Closed-form bounds for a C₁₄H₁₂ hydrocarbon with two hexagons in the Hubbard model

The molecule is C₁₄H₁₂, with the SMILES C=C1C(=C)C(=C)C2=CC=CC=C2C1=C. Its 14 carbons, numbered in that order, have one π orbital each, and the 15 bonds are 1–2–3–4, 5–6, 7–8–…–14, 2–13, 3–5, 5–7 and 7–12. The Hamiltonian is H = −t Σ hᵢⱼ + U Σ nᵢ↑nᵢ↓, where hᵢⱼ = Σσ (c†ᵢσ cⱼσ + h.c.) hops along a bond. Here t = 1 and U = 6, so energies are in units of t.

We bracket E₀, the lowest energy of this finite lattice model with 14 π electrons, from the bond graph and its spectrum. Working figures are rounded, while bounds come from interval arithmetic.

Bounds are rounded outwards (lower ones down, upper ones up), and working figures to the nearest. Gaps and percentages come from the printed bounds.

The graph is bipartite, with the seven atoms 1, 3, 6, 7, 9, 11 and 13 on one sublattice and seven on the other, so by Lieb's theorem the ground state has spin 0. Its adjacency matrix A has no zero eigenvalues, and the eigenvalues are ±x, where y = x² solves y⁷ − 15y⁶ + 83y⁵ − 216y⁴ + 277y³ − 169y² + 44y − 4 = 0. So x = 2.46273, 1.86122, 1.64167, 1.21160, 0.90792, 0.49862 and 0.48457. Dropping the repulsion gives E₀ ≥ −2Σx ≥ −18.137.

At half filling the repulsion equals 3Σ(nᵢ − 1)². Shared equally among each atom's bonds, it leaves 15 dimers, whose lowest states are singlets at w/2 − √(w²/4 + 4), with w the mean of 6/degree over the two ends.

degrees | bonds | w | energy ≥
1 and 3 | 4 | 4 | −0.8285
2 and 2 | 3 | 3 | −1.0000
2 and 3 | 2 | 5/2 | −1.1085
3 and 3 | 6 | 2 | −1.2361

These add up to −15.9476. Give each atom all of its repulsion and half of each hop. Its d neighbours act as one orbital with hopping √d/2, so that star's lowest energy is 1.5 − √(2.25 + d). With four of degree 1, four of degree 2 and six of degree 3, E₀ ≥ −4×0.3028 − 4×0.5616 − 6×0.7913 = −8.2054.

Langer and Mattis's bound splits H − 21 by spin, into two copies of Tσ + 1.5Σsᵢ(nᵢσ − ½), where Tσ is one spin's hopping and sᵢ = 2nᵢ,−σ − 1 = ±1 is conserved. With s the diagonal matrix of those signs, each is at least −½tr√(A² + 2.25 − 1.5(As + sA)). Changing sign on one sublattice reverses only the last term, so by concavity it can be dropped:
E₀ ≥ 21 − tr√(A² + 2.25) ≈ 21 − 2(2.8836 + 2.3904 + 2.2238 + 1.9282 + 1.7534 + 1.5807 + 1.5763) = −7.6728, and the certified bound is E₀ ≥ −7.673.

For upper bounds, let the two spins fill the negative levels of −A with opposite staggered potentials ±Δ. At Δ = 2.7, with ω = √(x² + Δ²), each eigenvalue ±x contributes −x²/ω to the hopping energy and Δ/ω to the total staggered moment.

x | eigenvalues | ω | x²/ω | Δ/ω
2.46273 | 2 | 3.65445 | 1.65963 | 0.73883
1.86122 | 2 | 3.27935 | 1.05635 | 0.82333
1.64167 | 2 | 3.15992 | 0.85290 | 0.85445
1.21160 | 2 | 2.95939 | 0.49604 | 0.91235
0.90792 | 2 | 2.84856 | 0.28938 | 0.94785
0.49862 | 2 | 2.74566 | 0.09055 | 0.98337
0.48457 | 2 | 2.74314 | 0.08560 | 0.98427

The hopping energy is −9.06090, and the moment per atom is m = 0.892064. Each atom's double occupancy is (1 − mᵢ²)/4, and uneven moments only lower the total, so this spin-density wave's repulsion is at most 21(1 − m²) ≈ 4.28866, and E₀ ≤ −4.772. A self-consistent unrestricted determinant reaches −4.806, with |n↑ − n↓| = 0.95 (1, 4, 6, 14), 0.89 (8, 9, 10, 11) and 0.84 (2, 3, 5, 7, 12, 13) on the atoms in brackets.

A product of singlets puts the six-electron ground state on the hexagon {7, 8, 9, 10, 11, 12} (at most −2.6485) and the two-electron one on 1–2, 3–4, 5–6 and 13–14 (3 − √13 = −0.6056 each). The other five bonds average to zero, so E₀ ≤ −5.070.

With the product of singlets, −7.673 ≤ E₀ ≤ −5.070, a gap of 51% of that state's binding energy from separate atoms. The ground state is also a trial state at any other U′, with energy E₀ + (U′ − 6)D, where D = Σ⟨nᵢ↑nᵢ↓⟩. Langer and Mattis's bound is −12.812 at U′ = 2 and −3.109 at U′ = 18.5, so (−3.109 + 5.070)/12.5 ≤ D ≤ (−5.070 + 12.812)/4. The mean double occupancy D/14 therefore lies between 0.011 and 0.139.